Lower bounds from smaller clusters, for charges (−1, +2, −1, −1) of masses (5, 1.5, 1, 1) in a plane

Four point charges move in a continuous plane, with H = Σ pᵢ²/2mᵢ + Σᵢ<ⱼ qᵢqⱼ/rᵢⱼ and ħ = 1. Particles 1 to 4 have charges −1, +2, −1, −1 and masses 5, 1.5, 1, 1. E is the bottom of the spectrum, at zero total momentum, with identical particles symmetric in space. Labels such as 12 name groups of particles. Bound E by splitting H.

Bounds are rounded outwards (lower ones down, upper ones up). Gaps, and percentages of them, come from the printed numbers.

If H is split into pieces, E is at least the sum of their ground energies. An attraction −g/r with kinetic energy νk²/2, where the momentum k is conjugate to the separation, has the ground energy −2g²/ν. An isolated pair has ν = 1/mᵢ + 1/mⱼ:
attracting pairs | g | ν | energy alone
12 | 2 | 13/15 | −9.231
23, 24 | 2 | 5/3 | −4.8

Drop the repulsions (13, 14, 34) and divide each particle's kinetic energy equally among its attractions. Rounded down, the pairs get ν₁₂ = 0.4222; ν₂₃ = ν₂₄ = 11/9, so E ≥ −2[4/0.4222 + 2 × 4/(11/9)] ≥ −32.040. Better, particle 2 gives all to 12. Then ν₁₂ = 13/15; ν₂₃ = ν₂₄ = 1, and E ≥ −2[4/(13/15) + 2 × 4/1] ≥ −25.231.

At zero total momentum p₁ can be eliminated, and any combination Σcₙpₙ with cⱼ − cᵢ = 1 (and c₁ = 0) is conjugate to the separation of i and j. A semidefinite program picks
k₁₂ = p₂ + 0.49p₃ + 0.49p₄, ν₁₂ = 0.791
k₂₃ = −0.16p₂ + 0.84p₃, ν₂₃ = 1.417
k₂₄ = −0.16p₂ + 0.84p₄, ν₂₄ = 1.417
To three decimals, Σνk² is 0.864p₂² + 1.19p₃² + 1.19p₄² + 0.394p₂·p₃ + 0.394p₂·p₄ + 0.38p₃·p₄, and twice the kinetic energy is 0.867p₂² + 1.2p₃² + 1.2p₄² + 0.4p₂·p₃ + 0.4p₂·p₄ + 0.4p₃·p₄. Unrounded, the latter minus the former is positive semidefinite. So E ≥ −2[4/0.791 + 2 × 4/1.417] ≥ −21.406.

A triple can also keep part of a repulsion. Each takes a positive part of the kinetic form, which fixes its three ν (rounded here, with their shares of the isolated values; the rest of each is spent in triples that lack that pair). Its energy is at least inf (hφ)/φ for its Hamiltonian h and any φ > 0 (Barta). Here log φ is a polynomial of 255 terms in compactified distances, and Bernstein expansions verify the infimum. With optimized shares:
123 (and likewise 124): potential −1/r₁₂ − 1.16/r₂₃ + 1/r₁₃, with ν₁₂ = 0.4306 (50%), ν₂₃ = 0.8360 (50%), ν₁₃ = 0.3969 (33%). Its pair 12 alone would have −4.645, and the triple is above −5.0219.
234: potential −0.84/r₂₃ − 0.84/r₂₄ + 1/r₃₄, with ν₂₃ = 0.7572 (45%), ν₂₄ = 0.7572 (45%), ν₃₄ = 0.9078 (45%). Its pair 23 alone would have −1.864, and the triple is above −1.9196.
So E ≥ −2 × 5.0219 − 1.9196 ≥ −11.964.

From above, 200 correlated Gaussians give E ≤ −11.430, in ball arithmetic. Relative to that energy:
pieces | E ≥ | gap | seconds
pairs, equal shares | −32.040 | 180% | –
pairs, tuned shares | −25.231 | 121% | –
pairs, mixed momenta | −21.406 | 87% | 0.02
triples | −11.964 | 4.7% | 81
Thus −11.964 ≤ E ≤ −11.430, from the row for triples. Triples close 95% of the gap that pairs leave.

The rest is uncertified. The triples' own trial energies add up to −11.858, so up to about 20% of their gap comes from bounding them, and the rest from the splitting. With the repulsions dropped, the best triples would give about −20.9. In the Gaussian state the repulsion is 4.32 (13, 14) and 1.15 (34), or 55% of the pairs' gap of 9.976. Each triple's mean in that state exceeds its bound. The last column is the loss, relative to |E|, of the best splitting without that triple and its copies.
triple | mean | excess, over all copies | loss without it
123 (×2) | −4.8381 | 0.3676 | 55%
234 | −1.7544 | 0.1652 | 13%

The relaxations' optimal ⟨1/r⟩, beside the Gaussian state's:
pairs | coupling | pairs' optimum | triples' optimum | Gaussians
12 | −2 | 10.1 | 8.7 | 8.89
13, 14 | +1 | dropped | 2.0 | 2.16
23, 24 | −2 | 5.65 | 2.8 | 2.64
34 | +1 | dropped | 0.95 | 1.15